24 + 1 unequal charges on the sphere S² with the Coulomb repulsion 1/r

25 classical particles lie on the unit sphere in ℝ³: 24 of kind A with charge q = 1 and 1 of kind B with charge q = 10. A pair at chord distance r has the energy qq′ times 1/r. Enclose the lowest total energy E₀.

Bounds are rounded outwards (lower ones down, upper ones up). Unless stated otherwise, gaps come from the printed bounds, and shares of the gap are rounded so that they add up.

With t = x·y = 1 − r²/2, two unit charges have f(t) = 1/(2 − 2t)^(1/2). The zonal polynomials of S² are P₁ = t, P₂ = (3t² − 1)/2, P₃ = (5t³ − 3t)/2, P₄ = (35t⁴ − 30t² + 3)/8, … By the addition theorem, Σ_ij z_i z_j P_k(t_ij) ≥ 0 for any weights z.

First take z = q. Then any h = Σ c_k P_k ≤ f with c₁, c₂, … ≥ 0 gives E₀ ≥ [1156c₀ − 124h(1)]/2, as Σq = 34 and Σq² = 124. That is the Delsarte–Yudin problem for M = 289/31 ≈ 9.323 equal particles. If their low multipoles vanished, a particle's partners would have Σ t^j = M⟨t^j⟩ − 1, with the uniform average ⟨t^j⟩, that is −1, 2.1075, −1, 0.8645, −1, … The best h of degree m touches f at the nodes t of their Gauss or Radau rule, with weights w, and proves 62 Σ w f. The table uses the unrounded t and w.
m | t (w) | f(t) | lower bound
1 | −0.120 (8.32) | 0.6681 | 344.7
2 | −1 (1.96), 0.151 (6.36) | 0.5000, 0.7675 | 363.5
3 | −0.681 (3.59), 0.305 (4.73) | 0.5453, 0.8485 | 370.3
4 | −1 (0.25), −0.637 (3.45), 0.314 (4.62) | 0.5000, 0.5527, 0.8539 | 370.5

A single h touches f at the same t for all pairs, whatever their charges. Instead give pairs of the kinds a and b their own h_ab = c_ab + Σ G_k[a, b] P_k ≤ f. If the matrices G_k are positive semidefinite, each multipole term T_k = ½ Σ_ij q_i q_j G_k[a_i, a_j] P_k(t_ij) is nonnegative, and E is a constant plus Σ_pairs qq′(f − h_ab) + Σ T_k. A certificate of degree 4, checked in interval arithmetic, is
h_AA = 0.8514 + 0.6044 P₁ + 0.3806 P₂ + 0.2159 P₃ + 0.0881 P₄
h_AB = 0.77572 + 0.3877 P₁ + 0.131 P₂ + 0.0162 P₃ − 0.0096 P₄
The lone B has no pair of its own, and G_k[B, B] = 0.2487, 0.0451, 0.0013, 0.0011. The G_k pass an exact positivity test, with determinants 3.0×10⁻⁶, 4.1×10⁻⁶, 1.8×10⁻⁵, 4.8×10⁻⁶. The constant is qq′c_ab for each pair, less ½q² Σ_k G_k[a, a] for each particle:
E₀ ≥ 276 × 0.8514 + 240 × 0.77572 − 12 × 1.289 − 50 × 0.2962 = 390.8812.

Semidefinite programs give the best certificates. The middle columns are the dual optimum's nearest shell with at least 0.05 partners, as t (partners), and are uncertified.
degree | A around A | A around B | lower bound | seconds
1 | 0.035 (23) | −0.274 (24) | 349.0 | 0.04
2 | 0.355 (17.75) | −0.106 (19.01) | 371.7 | 0.06
4 | 0.647 (9.69) | 0.084 (13.79) | 390.90 | 0.1
6 | 0.749 (6.21) | 0.19 (10.47) | 396.59 | 0.2
8 | 0.774 (5.14) | 0.257 (8.48) | 397.702 | 0.2
13 | 0.775 (5.09) | 0.257 (8.51) | 397.721 | 0.3
22 | 0.776 (5.06) | 0.257 (8.47) | 397.732 | 0.6

The best of 800 numerical descents (point group Cs) has its nearest pairs in these ranges (up to four in a row).
pairs | t (partners) | energy of all such pairs
A around A | 0.81 to 0.73 (4.83), 0.66 (0.17), 0.53 (0.17), 0.43 to 0.01 (7.08) | 238.725
A around B | 0.26 to 0.22 (9), −0.3 to −0.42 (9), −0.8 to −0.81 (5), −1 (1) | 159.185
So 397.732 ≤ E₀ ≤ 397.910. Relative to the correlation energy (the 118.1 saved over random positions), the gap is 23% with a single h of degree 4, and with matrices 41% at degree 1, 22% at 2, 5.9% at 4, 1.1% at 6, 0.18% at 8, 0.16% at 13 and 0.15% at 22.

From unrounded values, the last gap comes from f − h on AA pairs (47%), T₆ (14%), T₁₂ (10%), T₈ (7%) and other terms, each no larger (22% in all). In the degree-22 certificate, the top eigenvectors of G₁, G₂, …, times the charges, weight a B 6.06, 3.1, 0.58, −1, −1.35, −0.65, 0.74, 2.11 times as much as an A, against the charge ratio 10.